Handy–Bessis bounds for a superconducting island with Josephson energy −8 cos φ − 15 cos 3φ

A superconducting island has H = 4n² + V in units of its charging energy e²/2C, with V = −8 cos φ − 15 cos 3φ. The phase φ has period 2π, and n = −i d/dφ counts Cooper pairs, with no cut-off. V has a local minimum of −23.0 at φ = 0; local minima of −11.2 at φ ≈ ±2.04; local maxima of 11.2 at φ ≈ ±1.10; a local maximum of 23.0 at φ = π. Bound the lowest level, E₀.

Bounds, including derived ones, are rounded outwards (lower ones down, upper ones up). Widths come from the printed numbers.

The lowest state has no node, so cₜ = ∫ψ cos tφ dφ are the moments of a positive measure. For a test function h, (H − E)h = R with
  R = −4h″ + (−8 cos φ − 15 cos 3φ − E)h.
At E = E₀, ∫Rψ dφ = 0. Taking h = cos tφ gives
  −7.5cₜ₊₃ − 4cₜ₊₁ + [4t² − E]cₜ − 4cₜ₋₁ − 7.5cₜ₋₃ = 0
With c₀ = 1, in terms of E, c₁ and c₂,
  c₃ = (−E − 8c₁)/15
  c₄ = (−8 + 8c₁ − 2Ec₁ − 23c₂)/15
  c₅ = (8E − 281c₁ + 480c₂ − 30Ec₂)/225
  c₆ = (−161 − 72E + 2E² − 640c₁ + 32Ec₁ + 64c₂)/225
  c₇ = (−15360 + 296E + 15193c₁ − 4080Ec₁ + 60E²c₁ − 48000c₂ + 930Ec₂)/3375

Their Toeplitz matrix must be positive. Where that fails, some h has R > 0, which the integral above forbids at E₀. At E = −11,
  h = 70 + 40 cos φ + 20 cos 2φ + 20 cos 3φ + 10 cos 4φ + cos 5φ
  h″ = −40 cos φ − 80 cos 2φ − 180 cos 3φ − 160 cos 4φ − 25 cos 5φ
  R = 460 − 265 cos φ − 7.5 cos 2φ − 230 cos 3φ + 366 cos 4φ − 79 cos 5φ − 154 cos 6φ − 75 cos 7φ − 7.5 cos 8φ
R is positive, with minimum 8.0 at φ = 0. As h > 0 too, the local energy E + R/h exceeds E, and E₀ > −11 (Barta).
At E = −9,
  h = 135 + 154 cos φ + 84 cos 2φ + 54 cos 3φ + 20 cos 4φ + 6 cos 5φ + 3 cos 6φ + cos 7φ
  h″ = −154 cos φ − 336 cos 2φ − 486 cos 3φ − 320 cos 4φ − 150 cos 5φ − 108 cos 6φ − 49 cos 7φ
  R = 194 − 194 cos φ + 68 cos 2φ − 33.5 cos 3φ + 57.5 cos 4φ − 68 cos 5φ + 26 cos 6φ + 43 cos 7φ − 49 cos 8φ − 22.5 cos 9φ − 7.5 cos 10φ
R is positive, with minimum 11 at φ ≈ ±0.671. Also h > 0, so E₀ > −9.
At E = −7,
  h = −6 − 18 cos φ − 10 cos 2φ − 3 cos 3φ − 2 cos 4φ − cos 5φ
  h″ = 18 cos φ + 40 cos 2φ + 27 cos 3φ + 32 cos 4φ + 25 cos 5φ
  R = 52.5 − 20 cos φ − 3.5 cos 2φ + 9 cos 3φ + 9 cos 4φ − 24 cos 5φ + 26.5 cos 6φ + 15 cos 7φ + 7.5 cos 8φ
R is positive, with minimum 1.6 at φ ≈ ±0.447. Here h changes sign at φ ≈ ±1.43. Kept only where h < 0, so that hR < 0, the test function is a trial state of energy below E, so E₀ < −7.
At E = −8.5,
  h = −90.3 − 144 cos φ − 75 cos 2φ − 40 cos 3φ − 17 cos 4φ − 6 cos 5φ − 2 cos 6φ − cos 7φ
  h″ = 144 cos φ + 300 cos 2φ + 360 cos 3φ + 272 cos 4φ + 150 cos 5φ + 72 cos 6φ + 49 cos 7φ
  R = 108.45 − 87.6 cos φ + 23.5 cos 2φ − 42.5 cos 3φ + 39 cos 4φ − 12.5 cos 5φ + 23 cos 6φ − 69 cos 7φ + 49 cos 8φ + 15 cos 9φ + 7.5 cos 10φ
R is positive, with minimum 3.3 at φ ≈ ±0.313. Here h changes sign at φ ≈ ±2.53, so E₀ < −8.5.
The table has the best bounds found as more moments are used, each with an exactly checked h. Diagonalization guides the search for E. The interval's width is relative to the first excitation energy, E₁ − E₀ ≈ 10.6.

moments up to | largest parity block | E₀ | width | seconds
harmonic 4 | 3 | [−21.2, 12.4] | 3.2 | 0.03
harmonic 6 | 4 | [−12.8, 3.4] | 1.5 | 0.04
harmonic 8 | 5 | [−10.1, −7.2] | 0.27 | 0.04
harmonic 10 | 6 | [−8.90, −8.53] | 0.035 | 0.05
harmonic 12 | 7 | [−8.738, −8.702] | 0.0034 | 0.06
harmonic 14 | 8 | [−8.7213, −8.7187] | 2.5×10⁻⁴ | 0.07
harmonic 16 | 9 | [−8.72009, −8.71995] | 1.3×10⁻⁵ | 0.09
harmonic 20 | 11 | [−8.7200198, −8.7200195] | 2.8×10⁻⁸ | 0.1

E₀ is concave in the coefficient of cos φ in V, with slope ⟨cos φ⟩. The same method gives E₀ ≥ −9.618254 at −9 and E₀ ≥ −7.827606 at −7. The chords to E₀ ≤ −8.7200195 at −8 put ⟨cos φ⟩ in [0.8924, 0.8983], and diagonalization gives 0.8956.

Perturbation theory about the free island multiplies its lowest state by 1 + h₁ + h₂ + …, with
  h₁ = (24 cos φ + 5 cos 3φ)/12
  h₂ = (1776 cos 2φ + 300 cos 4φ + 25 cos 6φ)/1152
Its energy term vanishes at orders 3 and 5. Its partial sums, of the terms as rounded, compare with the best bounds on E₀ as follows.

order | energy term | sum | (sum − nearer bound)/(E₁ − E₀)
0 and 1 | 0 | 0 | 0.82
2 | −11.125 | −11.125 | −0.23
4 | 36823/18432 ≈ 1.998 | −9.127 | −0.038
6 | ≈ 7.687 | −1.440 | 0.69

Let E* be the lowest level for V = −4 cos φ − 15 cos 3φ. With test functions h,
  R = −4h″ + (−4 cos φ − 15 cos 3φ − E)h
  −7.5cₜ₊₃ − 2cₜ₊₁ + [4t² − E]cₜ − 2cₜ₋₁ − 7.5cₜ₋₃ = 0
  c₃ = (−E − 4c₁)/15
  c₄ = (−4 + 8c₁ − 2Ec₁ − 19c₂)/15
  c₅ = (4E − 269c₁ + 480c₂ − 30Ec₂)/225
At E = −5.5,
  h = 192 + 180 cos φ + 90 cos 2φ + 74 cos 3φ + 22 cos 4φ + 7 cos 5φ + 4 cos 6φ + cos 7φ
  h″ = −180 cos φ − 360 cos 2φ − 666 cos 3φ − 352 cos 4φ − 175 cos 5φ − 144 cos 6φ − 49 cos 7φ
  R = 141 − 78 cos φ + 24.5 cos 2φ − 63 cos 3φ + 9.5 cos 4φ + 11.5 cos 5φ + 27 cos 6φ + 28.5 cos 7φ − 54.5 cos 8φ − 30 cos 9φ − 7.5 cos 10φ
R is positive, with minimum 4.9 at φ ≈ ±0.652. Also h > 0, so E* > −5.5.
At E = −4.9,
  h = −132 − 180 cos φ − 90 cos 2φ − 56 cos 3φ − 20 cos 4φ − 7 cos 5φ − 3 cos 6φ − cos 7φ
  h″ = 180 cos φ + 360 cos 2φ + 504 cos 3φ + 320 cos 4φ + 175 cos 5φ + 108 cos 6φ + 49 cos 7φ
  R = 133.2 − 69 cos φ − 6.5 cos 2φ − 67.9 cos 3φ + 105.5 cos 4φ − 13.3 cos 5φ − 10.7 cos 6φ − 44.9 cos 7φ + 54.5 cos 8φ + 22.5 cos 9φ + 7.5 cos 10φ
R is positive, with minimum 9.0 at φ ≈ ±0.351. Here h < 0, so the local energy E + R/h is below E, and E* < −4.9.
Moments up to harmonic 20 put E* in [−5.2202752, −5.2202748], and E* − E₀ in [3.4997443, 3.4997450].